A two-dimensional exciton moving across a magnetic field

An electron and a hole with mass ratio m_h/m_e = 1 have pseudomomentum K = 4 across a field B = 4, which puts their guiding centres K/B = 1 apart. In units with reduced mass and Coulomb coupling 1, their relative motion has H = ½p² + 2(x − 1)² + 2y² − 1/r. Enclose E, the lowest level with even parity under y → −y, in the 2D continuum.

Bounds, including intermediate ones, are rounded outwards (lower ones down, upper ones up), and each ε up to which W ≥ 0 is proved is rounded down. Gaps and percentages come from the printed numbers.

Expanded, H = H₀ − 1/r with H₀ = ½p² + 2r² − 4x + 2. Its normal modes have Ω = 2 along x; Ω = 2 along y. So its spectrum in the sector starts at E₀ = 2.

Dropping the harmonic terms leaves the Coulomb level n = 1/2, so E ≥ −2. Giving 0.43p² to the attraction puts its level n = 1/2 at −2/0.86. Then H₀ − 0.43p² starts at 2·√0.14 ≥ 0.748. Together, E ≥ −1.578. From above, the trial function e^(−λr) with n, abs(m) = 1/2, 0 has ⟨H⟩ = 0.5λ² − 2λ + 2 + 3/λ², and λ = 2.4 gives E ≤ 0.601.

To prove E ≥ ε, show that H − ε has no negative eigenvalue. For a share t of the kinetic energy, write H − ε = [t(p² + λ²)/2 − 1/r] + W. The bracket is diagonal in the Sturmians, which are Coulomb functions with the common exponent λ and ⟨1/r⟩ = 1. Its entries are tλn − 1, with n = radial nodes + |m| + ½, so only the first few are negative. If W ≥ 0, then W ≥ WP(PWP)⁻¹PW for any projector P (Aronszajn), and with P on a few Sturmians that leaves a finite matrix. For one function φ, with w = ⟨s, Wφ⟩ on each Sturmian s, the determinant changes sign, so that one negative eigenvalue is lifted, if ⟨φ, Wφ⟩ + Σw²/(tλn − 1) < 0. Sturmians left out of a table have w = 0.

Take t = 0.39, λ = 3 and ε = −0.21. Then H₀ − 0.195p² starts at 2·√0.61 ≥ 1.5620. That is at least ε + tλ²/2 = 1.545, so W ≥ 0. For the single Sturmian φ with n, abs(m) = 1/2, 0,
  Wφ = [0.915/r − 2.29 + 2r² − 4x]φ.
The table has each operator's element between s and φ at λ = 1. By scaling, w is their sum with the weights −2.29/3 ≈ −0.76333, 2/3³ ≈ 0.074074 and −4/3² ≈ −0.44444, plus 0.915 for s = φ.
s (n, abs(m)) | overlap | r² | x | w | tλn − 1 | w²/(tλn − 1)
1/2, 0 | 1/2 | 3/4 | 0 | 0.5889 | −0.415 | −0.8357
3/2, 0 | −1/2 | −9/4 | 0 | 0.2150 | 0.755 | 0.06123
3/2, 1 | 0 | 0 | 3/4 | −0.3333 | 0.755 | 0.1471
5/2, 0 | 0 | 9/4 | 0 | 0.1667 | 1.925 | 0.01444
5/2, 1 | 0 | 0 | −√3/4 | 0.1924 | 1.925 | 0.01923
7/2, 0 | 0 | −3/4 | 0 | −0.05556 | 3.095 | 0.0010
The last column and ⟨φ, Wφ⟩ = 0.5889 add up to −0.0038 < 0. That lifts the bracket's only negative entry, so E ≥ −0.21.

A mixture φ = Σ c·s does better, at t = 0.47, λ = 2.5 and ε = −0.04. Then H₀ − 0.235p² starts at 2·√0.53 ≥ 1.4560. That covers ε + tλ²/2 = 1.42875. With ⟨X⟩ for ⟨s, Xφ⟩ at λ = 2.5,
  w = ⟨s, Wφ⟩ = 1.325·n·c − 1.085⟨1⟩ + 2⟨r²⟩ − 4⟨x⟩.
s (n, abs(m)) | c | ⟨1⟩ | ⟨r²⟩ | ⟨x⟩ | w | tλn − 1 | w²/(tλn − 1)
1/2, 0 | 8 | 1.600 | 0.3840 | 0.1200 | 3.852 | −0.4125 | −35.97
3/2, 0 | 0 | −1.600 | −1.152 | −0.3600 | 0.8720 | 0.7625 | 0.9972
3/2, 1 | 1 | 0.6000 | 0.4800 | 0.9600 | −1.544 | 0.7625 | 3.126
5/2, 0 | 0 | 0 | 1.152 | 0.3600 | 0.8640 | 1.9375 | 0.3853
5/2, 1 | 0 | −0.3464 | −0.8314 | −0.5543 | 0.9302 | 1.9375 | 0.4466
5/2, 2 | 0 | 0 | 0 | 0.3464 | −1.386 | 1.9375 | 0.9915
7/2, 0 | 0 | 0 | −0.3840 | −0.1200 | −0.2880 | 3.1125 | 0.027
7/2, 1 | 0 | 0 | 0.5879 | 0 | 1.176 | 3.1125 | 0.4443
7/2, 2 | 0 | 0 | 0 | −0.1549 | 0.6196 | 3.1125 | 0.12
9/2, 1 | 0 | 0 | −0.1518 | 0 | −0.3036 | 4.2875 | 0.021
Here Σ cw = 29.27 and the last column sums to −29.41. Their total is negative, so E ≥ −0.04.

Now P takes all Sturmians with n ≤ N. The upper bound is Rayleigh–Ritz's in the same shells, with its own λ, and both are checked in interval arithmetic.
N | functions | λ | t | lower | upper | gap/binding | seconds, given λ
1/2 | 1 | 3 | 0.39 | −0.21 | 0.61 | 0.41 | 0.02
3/2 | 3 | 2.4 | 0.5 | −0.031 | 0.13 | 0.081 | 0.01
5/2 | 6 | 3.5 | 0.276 | 0.008 | 0.048 | 0.020 | 0.02
9/2 | 15 | 3.5 | 0.2747 | 0.02014 | 0.0228 | 0.0013 | 0.03
13/2 | 28 | 3.5 | 0.2746 | 0.020850 | 0.02108 | 1.2e-4 | 0.04
19/2 | 55 | 5 | 0.1461 | 0.0209048 | 0.0209143 | 4.8e-6 | 0.05
27/2 | 105 | 5 | 0.14 | 0.020912155 | 0.020912208 | 2.7e-8 | 0.03
The binding energy obeys 1.979087792 ≤ E₀ − E ≤ 1.979087845, and relative gaps use its lower end. The earlier lower bounds fall short of the best upper one by 102% (free atom), 81% (shared kinetic energy), 12% (one-function projection) and 3.1% (mixture).

Perturbation theory from −2 adds 2.75 at first order, and −159/256 (|m| = 0) and −1.3125 (|m| = 1) at second order. Its total, −1.18, is below the best lower bound by 61% of the binding energy.

Keeping only the lowest angular momenta, at N = 13/2 and the same λ, with t searched afresh:
max abs(m) | its weight in ψ at N = 27/2 (uncertified) | lower | upper
0 | 0.8439 | −0.17 | 0.55
1 | 0.1406 | 0.0109 | 0.094
2 | 0.0141 | 0.02027 | 0.0302
3 | 0.0013 | 0.02081 | 0.0220
4 | 1.0e-4 | 0.020847 | 0.02115

At N = 13/2 and λ = 3.5, a small t leaves more Sturmians with tλn < 1, and a large t makes W ≥ 0 fail sooner:
t | 1/(tλ) | W ≥ 0 is proved up to ε = | lower
0.03 | 9.52 | 1.786 | none found
0.07 | 4.08 | 1.499 | 0.0152
0.2 | 1.43 | 0.563 | 0.02000
0.2746 | 1.04 | 0.021 | 0.020850
0.54 | 0.529 | −1.952 | −1.96

The best Ritz function's moments (uncertified), with the first trial's in brackets, are ⟨1/r⟩ ≈ 3.60 (4.80), ⟨x²⟩ ≈ 0.322 (0.130), ⟨y²⟩ ≈ 0.140 (0.130) and ⟨x⟩ ≈ 0.338 (0).

Other levels, bounded the same way:
sector | level | lower | upper | level − E ≥ | ≤
odd in y | 1 | 3.1008 | 3.1009 | 3.0798 | 3.0800

The sector's lowest level of H + gx is concave in g, and its slope is the mean ⟨x⟩. So the chords between lower bounds at ±g and E ≤ 0.020912208 enclose that mean.
g | lower at g | lower at −g | mean ≥ | ≤
1 | 0.280116603 | −0.449475210 | 0.25 | 0.48
0.1 | 0.053713706 | −0.013863071 | 0.328 | 0.348
0.01 | 0.024278552 | 0.017526036 | 0.3366 | 0.3387
The exciton's velocity is dE/dK = 1·(1 − ⟨x⟩), so 0.6613 ≤ dE/dK ≤ 0.6634, against 1 without the field.